Squares of differential operators for a quartic dispersion

(a) On the line, with p = −i d/dx, let H = p⁴ + (1/2)p² + x⁴ + 2x². Enclose E₀, the infimum of ⟨H⟩.
(b) As in (a), with H = p⁴ + p² + x⁴ + 2x².
(c) As in (a), with H = p⁴ + 2p² + x⁴ + 2x².

Bounds are rounded outwards (lower ones down, upper ones up). Gaps and percentages come from the rounded numbers as printed.

(a) H is real, so take ψ real. Products are reduced by parts: ∫fψψ′ = −½∫f′ψ², ∫fψ′ψ″ = −½∫f′ψ′² and ∫fψψ″ = ∫(½f″ψ² − fψ′²).

The squares
  ‖ψ″ + (4/5)ψ‖² = ⟨p⁴ − (8/5)p² + 16/25⟩
  ‖x²ψ − (2/5)ψ‖² = ⟨x⁴ − (4/5)x² + 4/25⟩
  (21/10)‖ψ′ + (8/7)xψ‖² = ⟨(21/10)p² + (96/35)x² − 12/5⟩
  (2/35)‖xψ‖² = ⟨(2/35)x²⟩
add up to ⟨H − 8/5⟩, so E₀ ≥ 8/5 = 1.6.

Mixing xψ′ into the squares does better:
  ‖ψ″ + x²ψ + (7/5)xψ′ + (4/5)ψ‖² = ⟨p⁴ − (1/25)px²p − 3p² + x⁴ − (13/5)x² + 38/25⟩
  (1/25)‖xψ′ + (3/4)ψ‖² = ⟨(1/25)px²p − 3/400⟩
  (7/2)‖ψ′ + (8/7)xψ‖² = ⟨(7/2)p² + (32/7)x² − 4⟩
  (1/35)‖xψ‖² = ⟨(1/35)x²⟩
These add up to ⟨H − 199/80⟩, so E₀ ≥ 199/80 > 2.487.

The state e^(−x²/2) has ⟨p⁴⟩ = 3/4, ⟨p²⟩ = 1/2, ⟨x⁴⟩ = 3/4 and ⟨x²⟩ = 1/2, so E₀ ≤ 3/4 + 1/4 + 3/4 + 1 = 11/4 = 2.75.

The state (1 − x²/8)e^(−3x²/8) has ⟨p⁴⟩ = 2115/2624, ⟨p²⟩ = 175/328, ⟨x⁴⟩ = 236/369 and ⟨x²⟩ = 58/123, so E₀ ≤ 2115/2624 + 175/656 + 236/369 + 116/123 = 62711/23616 < 2.656.

So 2.487 ≤ E₀ ≤ 2.656, a gap of 6.5% of the height above the least value of H's Weyl symbol (2.62). Numerically (uncertified) E₀ ≈ 2.6195. On the same scale the lower bounds 1.600 and 2.487 miss it by 39% and 5.1%, and the upper bounds 2.750 and 2.656 by 5.0% and 1.4%.

(b) The squares
  ‖ψ″ + (3/5)ψ‖² = ⟨p⁴ − (6/5)p² + 9/25⟩
  ‖x²ψ − (3/5)ψ‖² = ⟨x⁴ − (6/5)x² + 9/25⟩
  (11/5)‖ψ′ + (13/11)xψ‖² = ⟨(11/5)p² + (169/55)x² − 13/5⟩
  (7/55)‖xψ‖² = ⟨(7/55)x²⟩
add up to ⟨H − 47/25⟩, so E₀ ≥ 47/25 = 1.88.

Mixing xψ′ into the squares does better:
  ‖ψ″ + x²ψ + (7/5)xψ′ + (19/25)ψ‖² = ⟨p⁴ − (1/25)px²p − (73/25)p² + x⁴ − (67/25)x² + 946/625⟩
  (1/25)‖xψ′ + (2/5)ψ‖² = ⟨(1/25)px²p − 6/625⟩
  (98/25)‖ψ′ + (107/98)xψ‖² = ⟨(98/25)p² + (11449/2450)x² − 107/25⟩
  (17/2450)‖xψ‖² = ⟨(17/2450)x²⟩
These add up to ⟨H − 347/125⟩, so E₀ ≥ 347/125 = 2.776.

The state e^(−x²/2) has ⟨p⁴⟩ = 3/4, ⟨p²⟩ = 1/2, ⟨x⁴⟩ = 3/4 and ⟨x²⟩ = 1/2, so E₀ ≤ 3/4 + 1/2 + 3/4 + 1 = 3.

The state (1 − x²/8)e^(−3x²/8) has ⟨p⁴⟩ = 2115/2624, ⟨p²⟩ = 175/328, ⟨x⁴⟩ = 236/369 and ⟨x²⟩ = 58/123, so E₀ ≤ 2115/2624 + 175/328 + 236/369 + 116/123 = 69011/23616 < 2.923.

So 2.776 ≤ E₀ ≤ 2.923, a gap of 5.1% of the height above the least value of H's Weyl symbol (2.90). Numerically (uncertified) E₀ ≈ 2.8964. On the same scale the lower bounds 1.880 and 2.776 miss it by 35% and 4.2%, and the upper bounds 3.000 and 2.923 by 3.6% and 0.92%.

(c) The squares
  ‖ψ″ + (1/2)ψ‖² = ⟨p⁴ − p² + 1/4⟩
  ‖x²ψ − (1/2)ψ‖² = ⟨x⁴ − x² + 1/4⟩
  3‖ψ′ + xψ‖² = ⟨3p² + 3x² − 3⟩
add up to ⟨H − 5/2⟩, so E₀ ≥ 5/2 = 2.5.

Mixing xψ′ into the squares does better:
  ‖ψ″ + x²ψ + (7/5)xψ′ + (7/10)ψ‖² = ⟨p⁴ − (1/25)px²p − (14/5)p² + x⁴ − (14/5)x² + 151/100⟩
  (1/25)‖xψ′ + (1/2)ψ‖² = ⟨(1/25)px²p − 1/100⟩
  (24/5)‖ψ′ + xψ‖² = ⟨(24/5)p² + (24/5)x² − 24/5⟩
These add up to ⟨H − 33/10⟩, so E₀ ≥ 33/10 = 3.3.

The state e^(−x²/2) has ⟨p⁴⟩ = 3/4, ⟨p²⟩ = 1/2, ⟨x⁴⟩ = 3/4 and ⟨x²⟩ = 1/2, so E₀ ≤ 3/4 + 1 + 3/4 + 1 = 7/2 = 3.5.

The state (1 + 2x²/5)e^(−4x²/5) has ⟨p⁴⟩ = 336/415, ⟨p²⟩ = 44/83, ⟨x⁴⟩ = 13425/21248 and ⟨x²⟩ = 635/1328, so E₀ ≤ 336/415 + 88/83 + 13425/21248 + 635/664 < 3.459.

So 3.300 ≤ E₀ ≤ 3.459, a gap of 4.6% of the height above the least value of H's Weyl symbol (3.42). Numerically (uncertified) E₀ ≈ 3.4193. On the same scale the lower bounds 2.500 and 3.300 miss it by 27% and 3.5%, and the upper bounds 3.500 and 3.459 by 2.4% and 1.2%.